Relaxation rate of a birth–death process with cooperatively repressed production

A count n = 0, 1, 2, … rises by one at rate b(n) = 100/(n² + 1) (cooperatively repressed production) and falls by one at rate d(n) = 3n + 20n/(n² + 4) (decay + substrate-inhibited removal). Bound the generator's gap Δ, with no cut-off on n.

Bounds are rounded outwards (lower ones down, upper ones up), and the constant B in Hardy's inequality is rounded up. Percentages come from the printed bounds.

For any observable f, the differences f(n+1) − f(n) decay under a tridiagonal matrix whose row n is −d(n), a(n) = b(n) + d(n+1), −b(n+1). Constants drop out, so its lowest level is Δ. A positive trial vector with successive ratios v(n) gives Chen's Barta-type bound Δ ≥ inf κ(n), κ = a(n) − d(n)/v(n−1) − b(n+1)v(n).
With v = 1, κ = (3n⁸ + 12n⁷ + 28n⁶ + 242n⁵ + 687n⁴ + 2318n³ + 2942n² + 5088n + 2280)/[(n² + 1)(n² + 2n + 5)(n² + 4)(n² + 2n + 2)], and runs 57, 34, 164/13, 6.50, 4.48, 3.70, 3.34, 3.17, 3.08, 3.03, 3.01, 2.99, 2.98, 2.98, …. Its least value is further out, at n = 16, so Δ ≥ 2.97.
With v = 5/3, κ runs 71/3, 352/15, 10.35, 8.027, 8.320, 9.273, …. Its least value is at n = 3, so Δ ≥ 8.02.

From π(n+1)/π(n) = b(n)/d(n+1), the equilibrium π runs 0.0039, 0.055, 0.252, 0.370, 0.231, 0.074, 0.013, …, with median 3. Hardy's inequality gives Δ ≥ 1/(4B), where B is the largest product of a tail's probability and the resistance Σ1/(πb) between it and the median. From the unrounded π, the largest on each side are 0.31076 × 0.19877 for n ≤ 2 and 0.088789 × 1.0067 for n ≥ 5. So Δ ≥ 1/(4 × 0.0894) ≥ 2.79.

To force κ ≥ x, take p(n) = b(n+1)v(n) from the pivots p(n) = a(n) − x − b(n)d(n)/p(n−1). Long values of b, d and a are shown to five digits, but used unrounded:
n | b | d | a | p at x = 9, rounded down | at 9.1, up
0 | 100 | 0 | 107 | 98 | 97.9
1 | 50 | 7 | 61 | 48.4 | 48.4
2 | 20 | 11 | 437/13 | 20 | 20
3 | 10 | 177/13 | 26 | 10.1 | 10.1
4 | 100/17 | 16 | 24.331 | 6.01 | 5.92
5 | 50/13 | 535/29 | 323/13 | 4.04 | 3.77
6 | 100/37 | 21 | 26.344 | 3.29 | 2.19
7 | 2 | 1253/53 | 482/17 | – | −2.33
As p(6) ≥ (3/2)b(7), continue with v = 3/2. Then κ(7 + j) − 9 ≥ (3j⁹ + 183j⁸ + 4952j⁷ + 77692j⁶ + 774897j⁵ + 5062087j⁴ + 21459128j³ + 56112538j² + 80090520j + 45127000)/[3(j² + 16j + 65)(j² + 14j + 50)(j² + 16j + 68)(j² + 14j + 53)] ≥ 0, so Δ ≥ 9. The pivot −2.33 shows that a finite block has a level at or below 9.1, so Δ ≤ 9.1.

The same two tests, with x optimized:
pivots kept | tail v | Δ ≥ | Δ ≤ | width over the best upper bound | seconds
1 | 11/7 | 8.09 | 108 | 1102% | 0.5
3 | 11/7 | 8.09 | 26.4 | 202% | 0.5
4 | 11/6 | 8.55 | 15.5 | 77% | 0.5
6 | 3/2 | 9.036 | 9.62 | 6.4% | 0.5
7 | 7/5 | 9.0617 | 9.17 | 1.2% | 0.6
9 | 9/7 | 9.06458 | 9.0657 | 0.012% | 0.5
10 | 5/4 | 9.06459 | 9.06466 | <0.001% | 0.5

So 9.06459 ≤ Δ ≤ 9.06466, a width of under 0.001% of the upper bound. Hardy reaches 31% of that bound, and v = 5/3 reaches 88%. The test function n has ⟨b⟩/Var n ≈ 13.6/1.18, about 1.27 times that bound (uncertified).